A one-dimensional cluster ABCD with contact forces

The real line holds one particle A of mass 1, one particle B of mass 1, one particle C of mass 1 and a fixed centre D. H = Σpᵢ²/2mᵢ + Σgᵢⱼδ(xᵢ − xⱼ) over six pairs (ħ = 1), where g(AB) = −2, g(AC) = −1, g(AD) = −4, g(BC) = −2, g(BD) = −2 and g(CD) = 1. Is ABCD stable, and where is the bottom E of its spectrum?

Decimal bounds, including those on the margin of stability, are rounded outwards (lower ones down, upper ones up). Percentages come from the printed bounds.

A pair of reduced mass μ has the cusp exp(−κ|x|), with κ = −μg: κ(AB) = 2 × 1/2 = 1, κ(AC) = 1 × 1/2 = 1/2, κ(AD) = 4 × 1 = 4, κ(BC) = 2 × 1/2 = 1, κ(BD) = 2 × 1 = 2 and κ(CD) = −1 × 1 = −1. So AB is bound at −½ × 1 × 2 = −1, AC is bound at −½ × 1/2 × 1 = −1/4, AD is bound at −½ × 4 × 4 = −8, BC is bound at −½ × 1 × 2 = −1 and BD is bound at −½ × 2 × 2 = −2.

Share each particle's kinetic energy equally among its attractive pairs (three for A, three for B, two for C), which then have reduced masses μ(AB) = 3/2, μ(AC) = 6/5, μ(AD) = 3, μ(BC) = 6/5 and μ(BD) = 3. Dropping the CD repulsion leaves E ≥ −Σμg²/2 = −36.

Barta: E is at least the least Hψ/ψ of any positive ψ. The product ψ of the six cusps cancels every δ, and decays in each gap at the rate a = Σκ of the pairs spanning it. With vᵢ = −∂ᵢ ln ψ/mᵢ, the twelve orderings up to reflection have
ordering | a | v | Hψ/ψ = −Σ½mv² | probability
ABCD | 11/2, 15/2, 5 | −11/2, −2, 5/2, 0 | −81/4 | 2/275
ABDC | 11/2, 15/2, 1/2 | −11/2, −2, 0, 1/2 | −69/4 | 4/55
ACBD | 11/2, 5, 5 | −11/2, 1/2, 0, 0 | −61/4 | 3/275
ACDB | 11/2, 5, 4 | −11/2, 1/2, 0, 4 | −93/4 | 3/220
ADBC | 11/2, 5/2, 1/2 | −11/2, 0, 2, 1/2 | −69/4 | 12/55
ADCB | 11/2, 5/2, 4 | −11/2, 0, −3/2, 4 | −97/4 | 3/110
BACD | 4, 15/2, 5 | −4, −7/2, 5/2, 0 | −69/4 | 1/100
BADC | 4, 15/2, 1/2 | −4, −7/2, 0, 1/2 | −57/4 | 1/10
BCAD | 4, 5/2, 5 | −4, 3/2, −5/2, 0 | −49/4 | 3/100
BDAC | 4, 5, 1/2 | −4, 0, 9/2, 1/2 | −73/4 | 3/20
CABD | 1/2, 5, 5 | −1/2, −9/2, 0, 0 | −41/4 | 3/25
CBAD | 1/2, 5/2, 5 | −1/2, −2, −5/2, 0 | −21/4 | 6/25
The least value, in ADCB, proves E ≥ −97/4 = −24.2500. The probabilities go as 1/Πa, and averaging gives E ≤ −14853/1100 ≤ −13.5027.

The v need not be a gradient. Squaring ∂ᵢ + mᵢvᵢ proves E ≥ −max Σ½mv² whenever the separation speeds of two neighbours, before and after their exchange, add up to at least −2g: 4 for AB, 2 for AC, 8 for AD, 4 for BC, 4 for BD and −2 for CD. The centre D keeps v = 0. The optimum rounds to this, with v reversed and negated in mirror images.
ordering | v | Σ½mv²
ABCD | −4.57, −1.32, 2.81, 0 | 15.2617
ABDC | −5.21, −1.65, 0, 0.81 | 15.26135
ACBD | −5.45, −0.53, −0.66, 0 | 15.2095
ACDB | −4.34, 0.74, 0, 3.34 | 15.2694
ADBC | −4.62, 0, 2.35, 1.91 | 15.2575
ADCB | −4.34, 0, −1.26, 3.18 | 15.2678
BACD | −3.66, −2.91, 2.94, 0 | 15.25365
BADC | −4.06, −3.62, 0, 0.94 | 15.2358
BCAD | −4.13, 0.19, −3.66, 0 | 15.2443
BDAC | −3.11, 0, 4.38, 1.3 | 15.27325
CABD | −2.11, −5.03, −0.89, 0 | 15.27255
CBAD | −2.92, −3.24, −3.38, 0 | 15.2242
In BDAC, for instance, BD has 3.11 + 0.89 = 4 with DBAC, DA has 4.38 + 3.62 = 8 with BADC and AC has −3.08 + 5.08 = 2 with BDCA. Hence E ≥ −15.27325.

For an upper bound, let the rate in a gap depend freely on the two groups that it separates: a = 5 for A–BCD, 3.7 for B–ACD, 1.3 for C–ABD, 6.7 for D–ABC, 7.3 for AB–CD, 5.7 for AC–BD and 3.6 for AD–BC.
ordering | probability | v | Σ½mv² | contacts Σga
ABCD | 0.0177 | −5, −2.3, 0.6, 0 | 15.33 | −10 − 14.6 + 6.7 = −17.9
ABDC | 0.0911 | −5, −2.3, 0, 1.3 | 15.99 | −10 − 14.6 + 1.3 = −23.3
ACBD | 0.0226 | −5, −0.7, −1, 0 | 13.25 | −5 − 11.4 − 13.4 = −29.8
ACDB | 0.0410 | −5, −0.7, 0, 3.7 | 19.59 | −5 + 5.7 − 7.4 = −6.7
ADBC | 0.1847 | −5, 0, 2.3, 1.3 | 15.99 | −20 − 7.2 − 2.6 = −29.8
ADCB | 0.0649 | −5, 0, −0.1, 3.7 | 19.35 | −20 + 3.6 − 7.4 = −23.8
BACD | 0.0239 | −3.7, −3.6, 0.6, 0 | 13.51 | −7.4 − 7.3 + 6.7 = −8
BADC | 0.1231 | −3.7, −3.6, 0, 1.3 | 14.17 | −7.4 − 29.2 + 1.3 = −35.3
BCAD | 0.0484 | −3.7, 0.1, −3.1, 0 | 11.66 | −7.4 − 3.6 − 26.8 = −37.8
BDAC | 0.1577 | −3.7, 0, 4.4, 1.3 | 17.37 | −7.4 − 22.8 − 1.3 = −31.5
CABD | 0.0871 | −1.3, −4.4, −1, 0 | 11.03 | −1.3 − 11.4 − 13.4 = −26.1
CBAD | 0.1378 | −1.3, −2.3, −3.1, 0 | 8.295 | −2.6 − 7.2 − 26.8 = −36.6
The unrounded entries give E ≤ −14.5754, and sums of 3, 8 and 24 such functions give −14.7104, −14.7878 and −14.8287 (1.1 s).

Against E ≤ −14.8287, relative gaps are 143% for shared kinetic energy, 64% for Barta and 2.9% for the unrounded v, whose bound is −15.2559 (30 ms). Dropping the CD repulsion lowers that to −16.345. Uncertified, the optimum's multipliers (and the trial state) give probability 0.161 (0.176) to ADBC, 0.174 (0.167) to BDAC and 0.129 (0.132) to BADC, the trial state's three likeliest orderings, while ⟨δ⟩ is 2.25 (2.15) for AB, 1.17 (1.07) for AC, 4.31 (4.28) for AD, 1.39 (1.22) for BC, 2.81 (2.79) for BD and 0.78 (0.97) for CD.

The same bound on the fragments gives thresholds of at least −13.5460 for C + ABD, −9 for AD + BC, at least −8.0562 for B + ACD, at least −3.1050 for A + BCD, at least −2.8728 for D + ABC, −9/4 for AC + BD and −1 for AB + CD. So ABCD is stable, by at least 1.2827, or about 8.7% of |E|.